Casimir bounds for V₁₅ as a triangle between two hexagons

All 15 sites are V⁴⁺ (s = 1/2). H = Σ J Sᵢ·Sⱼ over 24 bonds (model values, cm⁻¹):
J = 500 on 1–2, 3–4, 5–6, 7–8, 9–10, 11–12
J = 150 on 1–3, 1–5, 3–5, 7–9, 7–11, 9–11
J = 20 on 1–6, 2–3, 2–13, 4–5, 4–14, 6–15, 7–12, 8–9, 8–13, 10–11, 10–14, 12–15
Bound E₀, the lowest of its 32,768 energies, by splitting H into solvable pieces.

Bounds are rounded outwards (lower ones down, upper ones up). Gaps, the slack and its shares come from the printed numbers.

If H is a sum of pieces, E₀ is at least the sum of their lowest eigenvalues. S(A) sums the spins on the sites A, so S(A)² = Σ s(s+1) + 2Σ Sᵢ·Sⱼ. Two such spins of sizes a and b, coupled to c (written a ⊗ b → c), have S(A)·S(B) = [c(c+1) − a(a+1) − b(b+1)]/2. Images are under the 6 symmetries generated by (1 3 5)(2 4 6)(7 9 11)(8 10 12)(13 14 15) and (1 7)(2 8)(3 9)(4 10)(5 11)(6 12).

Minimizing each bond, E₀ ≥ −6×500×(1/2)×(1/2 + 1) − 6×150×(1/2)×(1/2 + 1) − 12×20×(1/2)×(1/2 + 1) = −3105. That would need S₁·S(2,3,5,6) = −4×0.75 = −3, below its minimum −1.5.

A star is a site with some of its neighbours. A linear program shares the couplings among stars:
  20 S₂·S(1,3,13) ≥ −20×(1/2)×(3/2 + 1) = −25 [6 images]
  150 S₁·S(2,5) ≥ −150×(1/2)×(1 + 1) = −150; likewise S₃·S(1,4), S₅·S(3,6), S₇·S(8,11), S₉·S(7,10) and S₁₁·S(9,12)
  330 S₁·S₂ ≥ −330×(1/2)×(1/2 + 1) = −247.5; likewise S₃·S₄, S₅·S₆, S₇·S₈, S₉·S₁₀ and S₁₁·S₁₂
Pairs in several pieces get their full J: 330 + 150 + 20 = 500 on 1–2 (and pairs equivalent by symmetry). So E₀ ≥ −6×25 − 6×150 − 6×247.5 = −2535. No weights do better: ⟨Sᵢ·Sⱼ⟩ = −0.75 on 1–2, 3–4, 5–6, 7–8, 9–10, 11–12; −0.25 on 1–3, 1–5, 1–6, 2–3, 2–13, 3–5, 4–5, 4–14, 6–15, 7–9, 7–11, 7–12, 8–9, 8–13, 9–11, 10–11, 10–14, 12–15 obeys all such inequalities at this energy. But it makes S(1,2,3)² = 2.25 + 2×(−0.75 − 2×0.25) = −0.25, below its minimum 0.75.

Adding triangles:
  130 S₁·S(2,3) ≥ −130×(1/2)×(1 + 1) = −130; likewise S₃·S(4,5), S₅·S(1,6), S₇·S(8,9), S₉·S(10,11) and S₁₁·S(7,12)
  10 S(1,2,3)² ≥ 10×(1/2)×(3/2) = 7.5; likewise S(1,5,6)², S(3,4,5)², S(7,8,9)², S(7,11,12)² and S(9,10,11)²
  20 S₂·S(1,13) ≥ −20×(1/2)×(1 + 1) = −20; likewise S₄·S(3,14), S₆·S(5,15), S₈·S(7,13), S₁₀·S(9,14) and S₁₂·S(11,15)
  330 S₁·S₂ ≥ −330×(1/2)×(1/2 + 1) = −247.5; likewise S₃·S₄, S₅·S₆, S₇·S₈, S₉·S₁₀ and S₁₁·S₁₂
Pairs in several pieces get their full J: 330 + 130 + 2×20 = 500 on 1–2; 130 + 20 = 150 on 1–3 (and pairs equivalent by symmetry). Subtract the squares' s(s+1) terms, 180×0.75 = 135. So E₀ ≥ −6×130 + 6×7.5 − 6×20 − 6×247.5 − 135 = −2475. Bicliques such as S(1,3)·S(2,5) gain nothing.

S(A)², S(B)² and S(A)·S(B) commute, so mixed pieces are solvable too, bonded or not:
  52 S₁·S(2,3,5) + (26/3) S(2,3,5)² is least at 1/2 ⊗ 3/2 → 1: 52×(−5/4) + (26/3)×(15/4) = −65/2 [6 images]
  10 S(1,2,3)² ≥ 10×(1/2)×(3/2) = 15/2; likewise S(1,5,6)², S(3,4,5)², S(7,8,9)², S(7,11,12)² and S(9,10,11)²
  10 S(1,2,13)² ≥ 10×(1/2)×(3/2) = 15/2; likewise S(3,4,14)², S(5,6,15)², S(7,8,13)², S(9,10,14)² and S(11,12,15)²
  −(52/3) S₂·S(3,5) + (13/3) S(3,5)² is least at 1/2 ⊗ 1 → 3/2: −(52/3)×(1/2) + (13/3)×2 = 0 [6 images]
  408 S₁·S₂ ≥ −408×(1/2)×(1/2 + 1) = −306; likewise S₃·S₄, S₅·S₆, S₇·S₈, S₉·S₁₀ and S₁₁·S₁₂
  −20 S₁·S₁₃ ≥ −20×(1/2)×(1/2) = −5; likewise S₃·S₁₄, S₅·S₁₅, S₇·S₁₃, S₉·S₁₄ and S₁₁·S₁₅
Pairs in several pieces get their full J: 408 + 52 + 2×20 = 500 on 1–2; 2×52 + 20 + 52/3 + 26/3 = 150 on 1–3; 52/3 − 52/3 = 0 on 1–4; 20 + 52/3 − 52/3 = 20 on 1–6; 20 − 20 = 0 on 1–13 (and pairs equivalent by symmetry). Subtract the squares' s(s+1) terms, 568×(3/4) = 426. So E₀ ≥ −6×65/2 + 6×15/2 + 6×15/2 − 6×306 − 6×5 − 426 = −2397.

Any state's mean energy bounds E₀ from above. A collinear state with 2, 3, 6, 8, 9, 12, 14 down frustrates 1–5, 2–3, 4–5, 7–11, 8–9, 10–11 and gives −6×125 − 4×37.5 − 8×5 + 4×5 + 2×37.5 = −845. In a coupled state Sᵢ acts as gᵢS(A) (projection theorem), with g = 1 at first. Joining A to B adds the energy K times the product S(A)·S(B), where K = Σ J gᵢgⱼ over the bonds between them:
  S₁₄ with S₁₅, 1/2 ⊗ 1/2 → 0: product (0 − 0.75 − 0.75)/2 = −0.75, K = 0, energy 0.
  S₁ with S₂, 1/2 ⊗ 1/2 → 0: product (0 − 0.75 − 0.75)/2 = −0.75, K = 500, energy −375.
  S₅ with S₆, 1/2 ⊗ 1/2 → 0: product (0 − 0.75 − 0.75)/2 = −0.75, K = 500, energy −375.
  S₁₁ with S₁₂, 1/2 ⊗ 1/2 → 0: product (0 − 0.75 − 0.75)/2 = −0.75, K = 500, energy −375.
  S₇ with S₈, 1/2 ⊗ 1/2 → 0: product (0 − 0.75 − 0.75)/2 = −0.75, K = 500, energy −375.
  S₃ with S₄, 1/2 ⊗ 1/2 → 0: product (0 − 0.75 − 0.75)/2 = −0.75, K = 500, energy −375.
  S₉ with S₁₀, 1/2 ⊗ 1/2 → 0: product (0 − 0.75 − 0.75)/2 = −0.75, K = 500, energy −375.
So E₀ ≤ −6×375 = −2250, with S = 1/2 carried by S₁₃.

method | certified E₀ | relative gap to −2270.243
24 bonds | ≥ −3105.0 | 37%
+ 93 stars | ≥ −2535.0 | 12%
+ 8 triangles | ≥ −2475.0 | 9.0%
+ 6 bicliques | ≥ −2475.0 | 9.0%
36 pieces as above | ≥ −2397.0 | 5.6%
SDP, ⟨O†O⟩ ≥ 0 for O linear in the spins (19 moments, <0.1 s) | ≥ −2633.9 | 16%
SDP, O quadratic (712 moments, 8 s) | ≥ −2270.279 | 0.0016%
collinear | ≤ −845.0 | 63%
coupled | ≤ −2250.0 | 0.89%
matrix-product state (26 multiplets kept, S = 1/2, 2 s) | ≤ −2270.243 | 0

Uncertified ⟨Sᵢ·Sⱼ⟩, averaged over images, in the matrix-product state (coupled state in brackets): −0.743 (−0.750) on 1–2, −0.049 (0.000) on 1–3, 0.046 (0.000) on 1–6, −0.017 (0.000) on 2–13. The last split's slack, −2270.243 + 2397 = 126.757, divides among its pieces by how far their means in that state (from unrounded correlations) exceed their minima:
piece | mean | minimum | share with images
52 S₁·S(2,3,5) + (26/3) S(2,3,5)² | −23.5 | −32.5 | 43%
−20 S₁·S₁₃ | −0.3 | −5 | 22%
−(52/3) S₂·S(3,5) + (13/3) S(3,5)² | 4.5 | 0 | 21%
408 S₁·S₂ | −303.2 | −306 | 13%
10 S(1,2,13)² | 7.62 | 7.5 | 1%
10 S(1,2,3)² | 7.57 | 7.5 | <0.5%